Excited levels of an ion with a frozen exponential core, bounded by tangent power laws

In the continuum in three dimensions, H = −½∇² + V(r) in atomic units, with V(r) = −6/r − 2(1/r + 1)e^(−2r). A level (n,ℓ) has n radial nodes and angular momentum ℓ. Bound (0,5), (1,4), (3,1), (0,6), (2,3), (1,5) and (3,4), with errors relative to each level's binding energy.

Bounds are rounded outwards (lower ones down, upper ones up). Errors and gaps come from the printed numbers.

Here V′ = 6/r² + (2/r² + 4/r + 4)e^(−2r) is positive, and V″ = (−4/r³ − 8/r² − 8/r − 8)e^(−2r) − 12/r³. If V is a convex function of h(r), each tangent c + a h lies below V and bounds every level from below, by min–max. Concavity gives upper bounds. Any contact radius t is valid. The tables round the best t, and give the tangent's a and c, the level in the potential a h, and the bound that results. Errors are measured from the middle of the node count's intervals, in the last table.

For h = −1/r, rV″ + 2V′ = −8r e^(−2r) is negative, so V is concave in h. Then a = 6 + (2 + 4t + 4t²)e^(−2t) and c = (2 + 4t)e^(−2t). The Coulomb levels give E ≤ c − 0.5a²/N², with N = n + ℓ + 1. This is best where t³V′ = 6t + (2t + 4t² + 4t³)e^(−2t) equals N².
level | N | t | a | c | level of a h | upper | error
(0,5) | 6 | 6 | 6.001045 | 0.000160 | −0.500174 | −0.50001 | 0.064%
(1,4) | 6 | 6 | 6.0010 | 0.00016 | −0.50017 | −0.5000 | 0.58%
(3,1) | 5 | 4.2 | 6.020 | 0.0042 | −0.7248 | −0.720 | 9.2%
(0,6) | 7 | 8.2 | 6.0000229 | 0.0000026 | −0.3673497 | −0.367347 | 0.0063%
(2,3) | 6 | 6 | 6.001 | 0.0002 | −0.5002 | −0.500 | 2.3%
(1,5) | 7 | 8.2 | 6.000023 | 0.000003 | −0.367350 | −0.36734 | 0.092%
(3,4) | 8 | 10.7 | 6.0000 | 2×10⁻⁸ | −0.28125 | −0.2812 | 0.54%

For h = −1/r^(3/2), rV″ + 5V′/2 = 3/r² + (1/r² + 2/r + 2 − 8r)e^(−2r) is positive, so V is convex in h. Then a = 4√t + 4√t (1 + 2t + 2t²)e^(−2t)/3 and c = 2(−1 + t + 4t²)e^(−2t)/(3t) − 2/t. By scaling, E ≥ c + 0.5ε(2a)⁴, where ε is a node-count bound for −∇² − 1/r^(3/2).
level | ε | t | a | c | level of a h | lower | error
(0,5) | −0.0000026274 | 5.7 | 9.5526 | −0.3507 | −0.1750 | −0.526 | 5.1%
(1,4) | −0.0000036803 | 5.1 | 9.0403 | −0.3916 | −0.1967 | −0.589 | 17%
(3,1) | −0.00003862 | 2.2 | 6.2991 | −0.83260 | −0.48643 | −1.320 | 66%
(0,6) | −0.0000010193 | 7.8 | 11.171 | −0.2564 | −0.1270 | −0.384 | 4.5%
(2,3) | −0.0000054596 | 4.5 | 8.503 | −0.4429 | −0.2283 | −0.672 | 31%
(1,5) | −0.0000013525 | 7.1 | 10.6586 | −0.2817 | −0.1396 | −0.422 | 15%
(3,4) | −0.0000010267 | 7.8 | 11.17 | −0.2564 | −0.1279 | −0.385 | 36%

From below, V ≥ −8/r gives E ≥ −32/N²: −0.889 for (0,5), −0.889 for (1,4), −1.280 for (3,1), −0.654 for (0,6), −0.889 for (2,3), −0.654 for (1,5) and −0.500 for (3,4).

A validated node count gives the true levels. They are shown with the gap between the best bounds above and the uncertified mean radius:
level | E between | envelope gap | ⟨r⟩
(0,5) | −0.500331 and −0.500330 | 5.2% | 6.49
(1,4) | −0.50294 and −0.50293 | 18% | 7.26
(3,1) | −0.7932 and −0.7931 | 71% | 5.53
(0,6) | −0.3673703 and −0.3673702 | 4.5% | 8.75
(2,3) | −0.51182 and −0.51181 | 34% | 7.78
(1,5) | −0.367677 and −0.367676 | 15% | 9.73
(3,4) | −0.28273 and −0.28272 | 37% | 14.2

Of the six steps between these levels in order of energy, the envelopes prove (3,1) < (2,3) and (0,5) < (1,5). Concavity in −1/r itself (Baumgartner–Grosse–Martin) puts (1,4) below (0,5), (2,3) below (1,4) and (1,5) below (0,6), in fact by 0.0026, 0.0089 and 0.00031.